Is the CCSD density matrix that of any state? Trans-1,2-dichloroethylene (ClCHCHCl) with C1–Cl1 at 3.4 Å, (6e, 5o)

The model geometry is planar C2h, with these bond lengths in Å: C1–Cl1, C2–Cl2 1.71; C1–C2 1.32; C1–H1, C2–H2 1.08. Angles: Cl1–C1–C2 121°, H1–C1–C2 124°. Dihedral: Cl1–C1–C2–Cl2 180°. From there C1–Cl1 is set to 3.4 Å, the pieces moving rigidly. H is the Coulomb Hamiltonian of 6 electrons in the 5 natural orbitals of a ¹A′ CASSCF/6-31G solution, with 21 inner orbitals (18 a′, 3 a″) kept full. This finite model is defined by its integrals in double precision, and its lower bounds say nothing about the continuum.

Orbitals (Cs labels; main atomic weights):
1 (a″): Cl2 3pπ
2 (a″): π(C1–C2); C1 2p 50%, C2 2p 49%
3 (a′): σ(C1–Cl1); Cl1 3p 54%, C1 2p 36%
4 (a′): σ*(C1–Cl1); Cl1 3p 46%, C1 2p 40%
5 (a″): π*(C1–C2); C1 2p 51%, C2 2p 47%

The determinant Φ with occupations |22200⟩ lies at −995.5283 hartree. E is H's lowest singlet eigenvalue, in millihartree (mEh) from there, and −E will be called the correlation energy. Which positivity conditions do the CCSD moments break, and does that take the CCSD energy below E?

Energy bounds are rounded outwards (lower ones down, upper ones up), and the Hartree–Fock, MP2, CCSD and CCSD(T) energies towards E. The bounds' gaps, and the percentages that follow, come from the printed numbers.

⟨H⟩ is linear in the one- and two-electron density matrices (the moments), so its minimum under conditions that every state obeys is a lower bound, here certified in interval arithmetic. The minimizing moments are called the optimum. With annihilators a, occupations n = a†a and their total N, ⟨B†B⟩ ≥ 0 for any linear combination B of monomials aa (D), a†a† (Q) or a†a (G). For aaa (T1) or a†aa (T2), the three-electron terms cancel in ⟨B†B + BB†⟩ ≥ 0. The moments are spin-invariant, and obey the sum rules ⟨X(N − 6)⟩ = ⟨XS_z⟩ = 0 for X = 1 or a†a.

Full CI (28 ¹A′ functions) gives a state Ψ with the leading weights |22200⟩ 0.614, |22020⟩ 0.322, |20202⟩ 0.031, |20022⟩ 0.017, |21111⟩ 0.016. Ψ proves E ≤ −177.036 and is numerically exact, so a lower bound's gap to that is its own slack. MP2, CCSD (iterated from the CISD amplitudes) and CCSD(T) are floating-point values for the same H, on the restricted Hartree–Fock solution that Φ relaxes to. Its HOMO–LUMO gap is 0.24 hartree. In mEh from Φ, it lies at −11.332, MP2 at −102.710, CCSD at −177.330 and CCSD(T) at −180.201.

The CCSD moments are symmetrized matrix elements between its left (Λ) and right states. They obey the sum rules and give its energy, but since the two states differ, squares need not be positive. Like the optima, they are uncertified. In this selection, n with no arrow counts both spins, and S is an orbital's spin.
rounded mean of | Ψ | CCSD | DQG+T1+T2 | DQG
n₁ | 2.000 | 2.000 | 2.000 | 2.000
n₂ | 1.888 | 1.875 | 1.888 | 1.879
n₃ | 1.306 | 1.286 | 1.306 | 1.321
n₄ | 0.694 | 0.714 | 0.694 | 0.682
n₅ | 0.112 | 0.125 | 0.113 | 0.118
a†₄↑a†₄↓a₃↓a₃↑ | −0.467 | −0.466 | −0.467 | −0.470
a†₅↑a†₅↓a₂↓a₂↑ | −0.212 | −0.216 | −0.212 | −0.223
a†₅↑a†₅↓a₁↓a₁↑ | −0.007 | −0.007 | −0.007 | −0.010
S₄·S₅ | −0.010 | −0.014 | −0.010 | −0.004
S₂·S₃ | −0.010 | −0.014 | −0.010 | −0.004

An eigenvalue is the least value of a condition's mean square over B with coefficients of norm 1. For the CCSD moments:
condition | eigenvalue | its operator B
D | −0.0052 | 0.69 a₅↓a₄↑ − 0.69 a₅↑a₄↓ − 0.14 a₃↓a₂↑ + 0.14 a₃↑a₂↓ + …
Q | −0.0052 | 0.69 a†₂↑a†₃↓ − 0.69 a†₂↓a†₃↑ − 0.14 a†₄↑a†₅↓ + 0.14 a†₄↓a†₅↑ + …
G | −0.0087 | 0.51 a†₂↑a₄↑ + 0.51 a†₂↓a₄↓ + 0.46 a†₃↑a₅↑ + 0.46 a†₃↓a₅↓ − 0.11 a†₅↑a₃↑ + …
T1 | −0.0053 | 0.71 a₅↓a₄↑a₁↑ − 0.67 a₅↑a₄↓a₁↑ − 0.14 a₃↓a₂↑a₁↑ + 0.14 a₃↑a₂↓a₁↑ + …
T2 | −0.017 | 0.59 a†₃↓a₄↓a₄↑ − 0.43 n₄↑a₃↑ − 0.42 n₄↓a₃↑ + 0.39 n₃↓a₃↑ − 0.19 n₅↓a₃↑ + …

CCSD violates D, for example on orbitals 2 [π(C1–C2)], 3 [σ(C1–Cl1)], 4 [σ*(C1–Cl1)] and 5 [π*(C1–C2)]. Take B₁ = a₃↑a₂↑ and B₂ = a₅↑a₄↑.
rounded mean of | Ψ | CCSD
B₁†B₁ = n₂↑n₃↑ | 0.6146 | 0.5824
B₂†B₂ = n₄↑n₅↑ | 0.0178 | 0.0016
B₁†B₂ = a†₂↑a†₃↑a₅↑a₄↑ | 0.0245 | 0.0449
In the last column the cross term's size exceeds the Cauchy–Schwarz limit √(0.5824×0.0016) = 0.0305. For B = B₁ − 9B₂, ⟨B†B⟩ = 0.5824 + 81×0.0016 − 18×0.0449 = −0.0962, against 1.6154 in Ψ.

CCSD violates Q, for example on orbitals 2 [π(C1–C2)], 3 [σ(C1–Cl1)], 4 [σ*(C1–Cl1)] and 5 [π*(C1–C2)]. Take B₁ = a†₄↑a†₅↑ and B₂ = a†₂↑a†₃↑.
rounded mean of | Ψ | CCSD
B₁†B₁ = (1−n₄↑)(1−n₅↑) = 1 − n₄↑ − n₅↑ + n₄↑n₅↑ | 0.6145 | 0.5824
B₂†B₂ = (1−n₂↑)(1−n₃↑) = 1 − n₂↑ − n₃↑ + n₂↑n₃↑ | 0.0178 | 0.0016
B₁†B₂ = a₅↑a₄↑a†₂↑a†₃↑ = a†₂↑a†₃↑a₅↑a₄↑ | 0.0245 | 0.0449
In the last column the cross term's size exceeds the Cauchy–Schwarz limit √(0.5824×0.0016) = 0.0305. For B = B₁ − 9B₂, ⟨B†B⟩ = 0.5824 + 81×0.0016 − 18×0.0449 = −0.0962, against 1.6153 in Ψ.

CCSD violates G, for example on orbitals 2 [π(C1–C2)], 3 [σ(C1–Cl1)], 4 [σ*(C1–Cl1)] and 5 [π*(C1–C2)]. Take B₁ = a†₅↑a₃↑, B₂ = a†₅↓a₃↓ and B₃ = a†₂↑a₄↑.
rounded mean of | Ψ | CCSD
B₁†B₁ = n₃↑(1−n₅↑) = n₃↑ − n₃↑n₅↑ | 0.6198 | 0.5914
B₂†B₂ = n₃↓(1−n₅↓) = n₃↓ − n₃↓n₅↓ | 0.6198 | 0.5914
B₃†B₃ = (1−n₂↑)n₄↑ = n₄↑ − n₂↑n₄↑ | 0.0231 | 0.0105
B₁†B₂ = a†₃↑a₅↑a†₅↓a₃↓ = −a†₃↑a†₅↓a₅↑a₃↓ | 0.0039 | 0.0089
B₁†B₃ = a†₃↑a₅↑a†₂↑a₄↑ = a†₂↑a†₃↑a₅↑a₄↑ | 0.0245 | 0.0449
B₂†B₃ = a†₃↓a₅↓a†₂↑a₄↑ = a†₂↑a†₃↓a₅↓a₄↑ | 0.0661 | 0.0839
For B = B₁ + B₂ − 8B₃, the last column gives ⟨B†B⟩ = 0.5914 + 0.5914 + 64×0.0105 + 2×0.0089 − 16×0.0449 − 16×0.0839 = −0.1882, against 1.2762 in Ψ.

CCSD violates T2, for example on orbitals 1 [Cl2 3pπ], 2 [π(C1–C2)], 3 [σ(C1–Cl1)], 4 [σ*(C1–Cl1)] and 5 [π*(C1–C2)]. Take B₁ = a†₅↓a₃↓a₁↑, B₂ = a†₅↑a₃↑a₁↑ and B₃ = a†₂↑a₄↑a₁↑ (braces are anticommutators).
rounded mean of | Ψ | CCSD
{B₁†, B₁} = n₁↑n₃↓(1−n₅↓) + (1−n₁↑)(1−n₃↓)n₅↓ = n₅↓ + n₁↑n₃↓ − n₁↑n₅↓ − n₃↓n₅↓ | 0.6198 | 0.5915
{B₂†, B₂} = n₁↑n₃↑(1−n₅↑) + (1−n₁↑)(1−n₃↑)n₅↑ | 0.6198 | 0.5914
{B₃†, B₃} = n₁↑(1−n₂↑)n₄↑ + (1−n₁↑)n₂↑(1−n₄↑) | 0.0232 | 0.0105
{B₁†, B₂} = −[n₁↑ + (1−n₁↑)]a†₃↓a†₅↑a₅↓a₃↑ = −a†₃↓a†₅↑a₅↓a₃↑ | 0.0039 | 0.0089
{B₁†, B₃} = [n₁↑ + (1−n₁↑)]a†₂↑a†₃↓a₅↓a₄↑ = a†₂↑a†₃↓a₅↓a₄↑ | 0.0661 | 0.0839
{B₂†, B₃} = [n₁↑ + (1−n₁↑)]a†₂↑a†₃↑a₅↑a₄↑ = a†₂↑a†₃↑a₅↑a₄↑ | 0.0245 | 0.0449
For B = B₁ + B₂ − 8B₃, the last column gives ⟨B†B + BB†⟩ = 0.5915 + 0.5914 + 64×0.0105 + 2×0.0089 − 16×0.0839 − 16×0.0449 = −0.1881, against 1.2826 in Ψ.

The lower bounds L are:
conditions | L | gap over −E | seconds
DQ | −276.228 | 56% | 0.03
DQG | −179.902 | 1.6% | 0.05
DQG+T1 | −177.252 | 0.12% | 0.07
DQG+T1+T2 | −177.051 | 0.0085% | 0.2
Each comes with an identity ⟨H⟩ − L = a sum of squares, which holds for any moments that obey the sum rules. Split by condition, the certificates found give, in mEh:
certificate | moments | D | Q | G | T1 | T2 | rounding | ⟨H⟩ − L
DQ | Ψ | 19.395 | 79.797 | – | – | – | 0.000 | 99.192
DQ | CCSD | 14.365 | 84.532 | – | – | – | 0.001 | 98.898
DQG | Ψ | 0.537 | 0.341 | 1.987 | – | – | 0.001 | 2.866
DQG | CCSD | −0.173 | 0.106 | 2.637 | – | – | 0.002 | 2.572
DQG+T1 | Ψ | 0.000 | 0.013 | 0.045 | 0.157 | – | 0.001 | 0.216
DQG+T1 | CCSD | 0.000 | −0.443 | 0.375 | −0.011 | – | 0.001 | −0.078
DQG+T1+T2 | Ψ | 0.000 | 0.001 | 0.000 | 0.001 | 0.011 | 0.002 | 0.015
DQG+T1+T2 | CCSD | 0.000 | −0.179 | 0.000 | −0.244 | 0.142 | 0.002 | −0.279

DQG+T1 already shows that CCSD is below E, and DQG+T1+T2 puts it at least 0.279 mEh below (about 0.16% of −E). The most negative term of the DQG+T1 certificate is from Q. DQG already shows that CCSD(T) is below E, and DQG+T1+T2 puts it at least 3.150 mEh below (about 1.8% of −E). MP2 is at least 74.326 mEh above E (about 42% of −E).